The 4pπ level of BLi⁷⁺ at R = 1.5 bohr

An electron in ℝ³ has H = −½Δ − 5/r_A − 3/r_B in atomic units, with A and B fixed 1.5 apart. In ξ = (r_A+r_B)/1.5 and η = (r_B−r_A)/1.5, 4pπ has axial angular momentum m = 1, 2 nodes in ξ and no node in η. We enclose the 4pπ eigenvalue E.

Bounds are rounded outwards (lower ones down, upper ones up). Gaps and percentages come from the printed numbers, unless stated otherwise.

At R = 0 the level is the 4p state of charge 8, at −2. At large R, 4pπ becomes A's n = 4 parabolic state with n₁ = 2, n₂ = 0, at −25/32.

With E = −(8/9)p², 2r_Ar_B(H−E) splits into
X = −∂(ξ²−1)∂ + 1/(ξ²−1) + p²(ξ²−1) − 12ξ on ξ > 1 and Y = −∂(1−η²)∂ + 1/(1−η²) + p²(1−η²) − 3η on |η| < 1.
Let α be X's third eigenvalue, and β Y's lowest. Both grow with p, and they cancel at the p of 4pπ. So any p and λ with α ≥ λ ≥ −β prove E ≥ −(8/9)p², and the reverse inequalities prove the reverse.

For a lower bound take p = 1.335 and λ = −2.8, and put ν = 12/2p = 400/89 and x = 2.67(ξ−1). Expand in Laguerre functions, f = √x e^(−x/2) Σ cₖLₖ⁽¹⁾(x), whose squared norms go as the binomials C(k+1,1). X is the diagonal 5.34(k+1) − ν(ν−1) − 12, plus D†D with D = x d/dx + x/2 − 311/89, minus 1.335/(x+5.34). D†D is a sum of squares that link neighbouring k. The last term is −1/4 plus more squares, since f²x/(x+5.34) is the minimum of (f−d)² + xd²/5.34 over a second series d with coefficients dₖ. Dropping the squares that reach k ≥ 4 can only lower X + 2.8. It leaves a diagonal tail ≥ 1.54 and this form, exact in the proof and rounded here:
−19.82c₀² − 28.95c₁² − 27.41c₂² − 15.18c₃² + (2.994c₀ + 2c₁)² + 2(1.994c₁ + 3c₂)² + 3(0.9944c₂ + 4c₃)² + 0.25(c₀ − d₀)² + 0.5(c₁ − d₁)² + 0.75(c₂ − d₂)² + (c₃ − d₃)² + 0.09363(d₀ − d₁)² + 0.2809(d₁ − d₂)² + 0.5618(d₂ − d₃)².
Gaussian elimination, here and below on the exact form, gives the pivots 0.344 (d₀), −10.8 (c₀), 0.849 (d₁), −13.5 (c₁), 1.50 (d₂), 4.36 (c₂), 1.33 (d₃), 1.18 (c₃). Each negative one counts an eigenvalue under λ, and with 2 negative pivots, α ≥ −2.8.

On series Σ (2l+1)uₗPₗ⁽¹⁾(η) of associated Legendre functions, Y − 2.8 has the form Σ C(l+1,2)[(2l+1)(l²+l−5.8)uₗ² + 3(l+2)(uₗ−uₗ₊₁)² + 1.782225(l+2)(l+3)(uₗ−uₗ₊₂)²/(2l+3)]. Dropping the squares that reach l ≥ 5 leaves a tail ≥ 24.2 and this symmetric 4×4 band matrix:
l | diagonal | to l+1 | to l+2 | pivot
1 | 1.877 | −9 | −4.277 | 1.88
2 | 63.28 | −36 | −15.28 | 20.1
3 | 390.7 | −90 | – | 222
4 | 1383 | – | – | 1292
With no negative pivot, β ≥ 2.8 and E ≥ −(8/9)(1.335)² ≥ −1.585.

For an upper bound keep every square, but set the coefficients with k ≥ 4 or l ≥ 5 to zero, which can only raise α and β. At p = 1.325, λ = −3 and ν = 240/53, X + 3 gives
−19.93c₀² − 29.25c₁² − 27.98c₂² − 16.11c₃² + (3.028c₀ + 2c₁)² + 2(2.028c₁ + 3c₂)² + 3(1.028c₂ + 4c₃)² + 4(0.02830c₃)² + 0.25(c₀ − d₀)² + 0.5(c₁ − d₁)² + 0.75(c₂ − d₂)² + (c₃ − d₃)² + 0.09434(d₀ − d₁)² + 0.2830(d₁ − d₂)² + 0.5660(d₂ − d₃)² + 0.9434d₃²,
with pivots 0.344 (d₀), −10.7 (c₀), 0.852 (d₁), −13.4 (c₁), 1.51 (d₂), 4.41 (c₂), 2.27 (d₃), −1.62 (c₃), so α < −3. Y − 3 gives Σ C(l+1,2)[(2l+1)(l²+l−6)uₗ² + 3(l+2)(uₗ−uₗ₊₁)² + 1.755625(l+2)(l+3)(uₗ−uₗ₊₂)²/(2l+3)], which is about −4.3 at (u₁, u₂, u₃, u₄) = (6, 1, 0, 0). So β < 3 and E < −1.560.

Keeping N Laguerre and L Legendre terms, and tuning p, gives these bounds on E. The spreads are the distances between the two bounds on α, and on β, at the true p.
N | L | α spread | β spread | lower | upper | gap/(−E) | time
0 | 0 | – | – | −2.81 | none | – | 8 ms
4 | 2 | 4×10⁻⁵ | 2 | −1.73 | −1.56 | 11% | 9 ms
4 | 4 | 4×10⁻⁵ | 0.008 | −1.57357 | −1.57294 | 0.040% | 9 ms
4 | 6 | 4×10⁻⁵ | 3×10⁻⁶ | −1.5729542 | −1.5729506 | 0.00023% | 7 ms
5 | 6 | 4×10⁻⁶ | 3×10⁻⁶ | −1.57295235 | −1.57295178 | 3.6×10⁻⁵% | 7 ms
6 | 8 | 5×10⁻⁷ | 4×10⁻¹⁰ | −1.572951895 | −1.572951853 | 2.7×10⁻⁶% | 9 ms
The first row, with no squares, solves 12p + 6/p − 36/p² = 13.25. With long cuts but one whole group of squares omitted, the bound is −2.26 without D†D (44% too low), −1.79 without 3(1−η) (14% too low), −1.70 without p²(1−η²) (8.1% too low) and −1.5803 without the differences of the dₖ (0.47% too low).

Uncertified, the eigenfunctions of X and Y for 4pπ have ⟨ξ⟩ = 2.781, ⟨ξ²⟩ = 11.11, ⟨η⟩ = 0.312 and ⟨η²⟩ = 0.265. So ⟨1/r_A⟩ = (4/3)(2.781 + 0.312)/(11.11 − 0.265) = 0.380, ⟨1/r_B⟩ = (4/3)(2.781 − 0.312)/(11.11 − 0.265) = 0.304. Their unrounded values give ⟨−½Δ⟩ = 1.24 and, by the virial theorem, dE/dR = 0.22.

Changing the number of η nodes from 0, cuts that reach a gap of 0.01% before rounding give:
level | ξ, η nodes | p | N | L | E
4pπ | 2, 0 | 1.3 | 4 | 5 | [−1.5730, −1.5729]
5dπ | 2, 1 | 1.2 | 5 | 6 | [−1.2549, −1.2548]
6fπ | 2, 2 | 1.0 | 6 | 6 | [−0.92607, −0.92604]
7gπ | 2, 3 | 0.87 | 9 | 7 | [−0.66914, −0.66913]
8hπ | 2, 4 | 0.75 | 12 | 7 | [−0.50613, −0.50608]